The order of the low levels of He₄H⁷⁺ (line, R = 1.25 bohr)

Two electrons move in the continuum around fixed nuclei: He(1), He(2), He(3), H and He(4) lie on a line in that order, with spacing R, where R = 1.25. In atomic units Ĥ = h₁ + h₂ + 1/r₁₂, with h = −∇²/2 − 2/r_He(1) − 2/r_He(2) − 2/r_He(3) − 1/r_H − 2/r_He(4). Energies omit the nuclear repulsion, 2·2/1.25 + 2·4/1.25 + 2/2.5 + 2·4/2.5 + 2/3.75 + 4/3.75 + 4/5 = 16. The point group is C∞v, of whose rotations about the z axis only multiples of 45° are used to sort the states. Levels are numbered 1¹Σ⁺, 2¹Σ⁺, … in each sector. How much of their order can be proved?

Bounds are rounded outwards (lower ones down, upper ones up). Gaps come from the printed numbers.

The states of h below −2.41 are counted by the eigenvalues above 1 of its Birman–Schwinger kernel. Expanding that in 1425 Sturmians, with a bound on the rest, shows that eigenvalue number 16 is at most 0.986, so there are only 15: 7×σ + 3×π + δ. Gaussian orbitals |i⟩ approximate those, and 3×σ + 2×π more allow for correlation. Bounds on their residuals prove h ≥ Σ eᵢ|i⟩⟨i| − 2.41(1 − P), where P projects on all 22. These are the main ones used below, with their radius about the centre of charge, their mean inverse distance from each kind of centre (which shows where they sit) and their e:

orbital | √⟨r²⟩ | ⟨1/r_He(1)⟩ | ⟨1/r_He(2)⟩ | ⟨1/r_He(3)⟩ | ⟨1/r_H⟩ | ⟨1/r_He(4)⟩ | e
1σ | 1.16 | 0.69 | 1.63 | 1.34 | 0.54 | 0.31 | −6.390
2σ | 1.51 | 0.93 | 1.08 | 1.35 | 0.68 | 0.37 | −5.547
3σ | 2.30 | 0.59 | 0.47 | 0.55 | 0.99 | 1.34 | −4.773
4σ | 2.23 | 1.29 | 0.99 | 0.70 | 0.51 | 0.70 | −4.433

Without repulsion a configuration has its bare energy, the sum of its e. A state with an electron outside P is only known to lie above −6.390 − 2.41 = −8.800, a ceiling on every bound from these orbitals. Bazley's projection restores part of the repulsion: by Cauchy–Schwarz, 1/r₁₂ is at least the operator that is (Q r₁₂ Q)⁻¹ on a set Q of configurations and 0 elsewhere, so that replacement lowers every level. Here Q holds all 484 products, and the true Ĥ in the same space gives upper bounds (13 s). Each gap is relative to the level's distance below the one-electron ion at −6.387.

level | leading configuration (uncertified) | its bare energy | lower | upper | gap
1¹Σ⁺ | (1σ)² 93% | −6.390 − 6.390 = −12.780 | −11.839 | −11.779 | 1.1%
1³Σ⁺ | 1σ 2σ 98% | −6.390 − 5.547 = −11.937 | −11.353 | −11.335 | 0.36%
2¹Σ⁺ | 1σ 2σ 72% | −6.390 − 5.547 = −11.937 | −10.999 | −10.932 | 1.5%
2³Σ⁺ | 1σ 3σ 94% | −6.390 − 4.773 = −11.163 | −10.768 | −10.755 | 0.30%
3¹Σ⁺ | 1σ 3σ 74% | −6.390 − 4.773 = −11.163 | −10.707 | −10.657 | 1.2%
4¹Σ⁺ | (2σ)² 75% | −5.547 − 5.547 = −11.094 | −10.383 | −10.314 | 1.8%
3³Σ⁺ | 1σ 4σ 93% | −6.390 − 4.433 = −10.823 | −10.262 | −10.225 | 0.96%
5¹Σ⁺ | 1σ 4σ 47% | −6.390 − 4.433 = −10.823 | −10.053 | −9.960 | 2.6%
4³Σ⁺ | 2σ 3σ 94% | −5.547 − 4.773 = −10.320 | −9.921 | −9.906 | 0.43%

The same calculation puts every other level at −9.803 or above, so exactly 5·1 + 4·3 = 17 states lie lower, counting each level's spin and spatial degeneracy. The proved order is 1¹Σ⁺ < 1³Σ⁺ < 2¹Σ⁺ < 2³Σ⁺ < 3¹Σ⁺ < 4¹Σ⁺ < 3³Σ⁺ < 5¹Σ⁺ < 4³Σ⁺.

Separate Temple–Lehmann bounds with correlated Gaussians narrow 1¹Σ⁺ to [−11.786702, −11.785816] and 1³Σ⁺ to [−11.33820, −11.33682].

Where one configuration makes up at least half of both a triplet and a singlet of the same symmetry, the best of these enclosures test Hund's rule. The means are those of the pure configuration in each spin:

configuration | levels | ⟨r₁₂⟩ | ⟨1/r₁₂⟩ | singlet − triplet | lower level
1σ 2σ | 1³Σ⁺, 2¹Σ⁺ | 1.86, 1.16 | 0.623, 1.20 | [0.33782, 0.40620] | triplet
1σ 3σ | 2³Σ⁺, 3¹Σ⁺ | 2.71, 2.66 | 0.435, 0.521 | [0.048, 0.111] | triplet